One qubit and two modes with rotating-wave and quadrature coupling

With Pauli matrices X, Y, Z and untruncated oscillators a and b, in units of a's quantum,
H = 0.5Z + a†a + 0.5b†b + [(X − iY)a† + h.c.] + [0.6iYb† + h.c.].
Bound the ground energy E from below, by sums of squares and by constraints on the ground state's moments.

Bounds are rounded outwards (lower ones down, upper ones up). Gaps and percentages come from the printed numbers, unless stated otherwise.

H is real and commutes with Z(−1)^(a†a + b†b). A Ritz state with up to 16 quanta gives E ≤ −1.92446, which is S ≈ 1.42 below the uncoupled level at −0.500. Dropping the squares A†A with A = X − iY + a and 0.5A†A with A = 1.2iY + b leaves −2.72 − 1.5Z, so E ≥ −4.2200, a gap of 1.6 S.

Any other squares A†A may be dropped too, if what remains acts on the qubit alone. Letting A combine a, a†, b, b† and qubit operators of the same symmetry gives −2.8824, closing 58% of that gap. Further terms in A, the best pair first:
Za and Za†: −2.0709, 94% closed (in their place, the pair with Zb would reach about −2.4048).
Zb and Zb†: −2.0335, 95% closed.

Pruned and rounded, such a certificate is H = R + Σ Qᵢⱼvᵢ†vⱼ, with Q positive semidefinite and given by its lower triangle:
v = (X, iY, a, a†, b, b†, Za, Za†),
Q = [0.41; −0.14, 1.44; 0.11, −0.35, 0.32; 0.05, 0.26, −0.08, 0.11; 0, 0.44, 0.06, −0.01, 0.44; 0, −0.16, 0.01, −0.06, 0, 0.06; −0.32, 0.46, −0.11, 0.06, 0.07, −0.09, 0.41; 0.07, 0.38, −0.06, 0.11, 0.09, −0.07, 0.08, 0.16].
Expanding reproduces H's terms with oscillators, for example:
Xa: 0.11 + 0.05 + 0.46 + 0.38 = 1
iYa: 0.32 + 0.07 + 0.35 + 0.26 = 1
iYb: −0.44 − 0.16 = −0.6
a†a: 0.32 + 0.11 + 0.41 + 0.16 = 1
b†b: 0.44 + 0.06 = 0.5
a²: −0.08 + 0.08 = 0
ab: 0.01 − 0.01 = 0
b†a: 0.06 − 0.06 = 0
Za²: −0.06 + 0.06 = 0
Za†a: −2·0.11 + 2·0.11 = 0
What remains is R = −2.18, so E ≥ −2.18. This short version closes 89% of the first gap.

Allowing every A that is linear in the oscillators is the same as minimizing ⟨H⟩ over moments of degree 2 with all ⟨A†A⟩ ≥ 0, and gives −2.0335. An eigenstate also has ⟨[H, O]⟩ = 0, which that optimum violates. Of the most violated cases, these four gain most, with shares from unrounded bounds:
[H, iYb] = 0.6 + Xb − 0.5iYb − 2(Zab + Za†b) has the mean −0.29. Imposed alone, it closes 24% of what is left.
[H, iYa] = −1 − Z + Xa − iYa − 2(Za² + Za†a) has the mean 0.39. Imposed alone, it closes 16% of what is left.
[H, Xb] = 0.6Z − 0.5Xb + iYb + 2(Zab − Za†b) − 1.2(Zb² − Zb†b) has the mean 0.46. Imposed alone, it closes 4.8% of what is left.
[H, Xa] = −1 − Z − Xa + iYa + 2(Za² − Za†a) − 1.2(Zab − Zb†a) has the mean −0.31. Imposed alone, it closes 2.6% of what is left.
A ground state has ⟨O†[H, O]⟩ ≥ 0 as well, since O cannot lower its energy. The cases that limit the fourth moments are
O = a²: ⟨2Xa†²a − 2iYa†²a + 2a†²a²⟩ ≤ 0.
O = ab: ⟨0.6iYa†b†a + Xa†b†b − iYa†b†b + 1.5a†b†ab⟩ ≤ 0.
O = b²: ⟨1.2iYb†²b + b†²b²⟩ ≤ 0.

In the table O runs over the products whose commutator fits the degree, and ⟨Oᵢ†[H, Oⱼ]⟩ is a positive matrix.
constraints | moments | lower bound | gap/S | time
degree 2: squares | 17 | −2.0335 | 0.077 | 10 ms
and [H, O] | 17 | −1.9589 | 0.024 | 10 ms
and O†[H, O] | 17 | −1.9589 | 0.024 | 20 ms
degree 4: squares alone | 75 | −2.0335 | 0.077 | 70 ms
and O†[H, O] for O = a², ab, b² | 75 | −1.9529 | 0.020 | 30 ms
and [H, O] | 75 | −1.9305 | 0.0043 | 40 ms
and O†[H, O] | 75 | −1.92478 | 2.3e-4 | 70 ms
Squares of degree 4 alone gain nothing, as their quartic terms cannot cancel. The solver's residuals are bounded with the ground state's ‖aᵏψ‖ ≤ 2ᵏ and ‖bᵏψ‖ ≤ 1.2ᵏ, which follow from taking those powers for O. Maximizing ⟨H⟩ under the last row's constraints gives E ≤ −1.904 with no trial state.

With ⟨H⟩ held below the Ritz bound, the sixth row encloses these moments of the equal mixture of ground states:
moment | first row's optimum (uncertified) | proved
⟨Z⟩ | −0.022 | [−0.07, −0.03]
⟨Xa⟩ | −0.258 | [−0.27, −0.21]
⟨iYa⟩ | −0.899 | [−0.88, −0.79]
⟨iYb⟩ | 0.998 | [0.88, 1.01]
⟨a²⟩ | −0.641 | [−0.66, −0.53]
⟨a†a⟩ | 0.949 | [0.79, 0.93]
⟨b†b⟩ | 1.079 | [0.94, 1.17]